A particle in a convex hexagon

The vertices are A(1, 0), B(8, 1), C(4, 5), D(3, 5), E(0, 4) and F(0, 1). Bound the lowest eigenvalue λ of the continuum −∇² with hard walls.

Bounds are rounded outwards (lower ones down, upper ones up), and mean energies are rounded up. Gaps and errors come from the printed bounds.

Each side has a linear function d that vanishes on it, and a point's distance from it is d/|∇d|.

side | function | length | value at (5/2, 5/2) | length/distance
AB | d₁ = 7y + 1 − x | 5√2 | 16 | 25/8
BC | d₂ = 9 − x − y | 4√2 | 4 | 2
CD | d₃ = 5 − y | 1 | 5/2 | 2/5
DE | d₄ = x + 12 − 3y | √10 | 7 | 10/7
EF | d₅ = x | 3 | 5/2 | 6/5
FA | d₆ = x + y − 1 | √2 | 4 | 1/2

The area is S = 26.5, the perimeter P = 21.304, and the last column adds up to Q = 8.6536. As d₁ + d₂ + 2d₄ = 34, the inradius is R ≤ 34/(5√2 + √2 + 2√10) ≤ 2.296. With j = 2.4048255… the first zero of J₀, the classical inequalities for convex regions give:

name | inequality | bound
Hersch | λ ≥ (π/2R)² | 0.4680
Makai | λ ≥ (πP/4S)² | 0.3986
Faber–Krahn | λ ≥ πj²/S | 0.6856
Pólya–Szegő | λ ≤ j²Q/2S | 0.9443
Pólya | λ ≤ (πP/2S)² | 1.595

Next, |∇ψ|² = (1/5)(∂xψ − 2∂yψ)² + (1/5)(2∂xψ + ∂yψ)². The longest chords in these directions are (11/5)×(1, −2) (between D and (26/5, 3/5)) and (8/3)×(2, 1) (between F and (16/3, 11/3)). On a chord t×v, the squared derivative along v costs at least π²/t², so λ ≥ π²(5/121 + 9/320) ≥ 0.6854.

Barta's bound is the infimum of −∇²φ/φ for a positive φ. With φ = d₁ d₂^0.9 d₄^0.5 d₅^0.9 that ratio is

0.18/d₂² + 2.5/d₄² + 0.09/d₅² + 10.8/(d₁d₂) + 22/(d₁d₄) + 1.8/(d₁d₅) − 1.8/(d₂d₄) + 1.62/(d₂d₅) − 0.9/(d₄d₅).

Exact Bernstein coefficients on 19 triangles show it to be at least 0.529. At (2.6, 2.7), where d = (17.3, 3.7, 2.3, 6.5, 2.6, 4.3), it is 0.5303. This bound is below Faber–Krahn's.

Crouzeix–Raviart elements prove λ₂ ≥ 1.64, so Temple's bound is mean − variance/(1.64 − mean). The trial states are d₁d₂d₃d₄d₅d₆ times a polynomial. The mean energy and variance below belong to the polynomial that is best for Temple, and Rayleigh's upper bound has its own.

degree | terms | mean | variance | Temple | Rayleigh | gap/Rayleigh | time
0 | 1 | 1.316 | 1.81 | no bound | 1.316 | – | 6 ms
1 | 3 | 0.9303 | 0.2544 | 0.5718 | 0.8967 | 36% | 7 ms
2 | 6 | 0.8915 | 0.22797 | 0.5869 | 0.8360 | 30% | 7 ms
4 | 15 | 1.0023 | 0.22216 | 0.6539 | 0.8087 | 19% | 10 ms
6 | 28 | 0.9843 | 0.20094 | 0.6778 | 0.8018 | 15% | 30 ms
8 | 45 | 0.9438 | 0.1756 | 0.6915 | 0.7996 | 14% | 40 ms

Lehmann–Goerisch with 736 quintic finite-element functions gives 0.7980959 ≤ λ ≤ 0.7980973. Measured from the latter, Temple's error at degree 8 is about 71 times Rayleigh's. At D, with 161.6°, ψ grows as r^1.11, but these polynomials as r².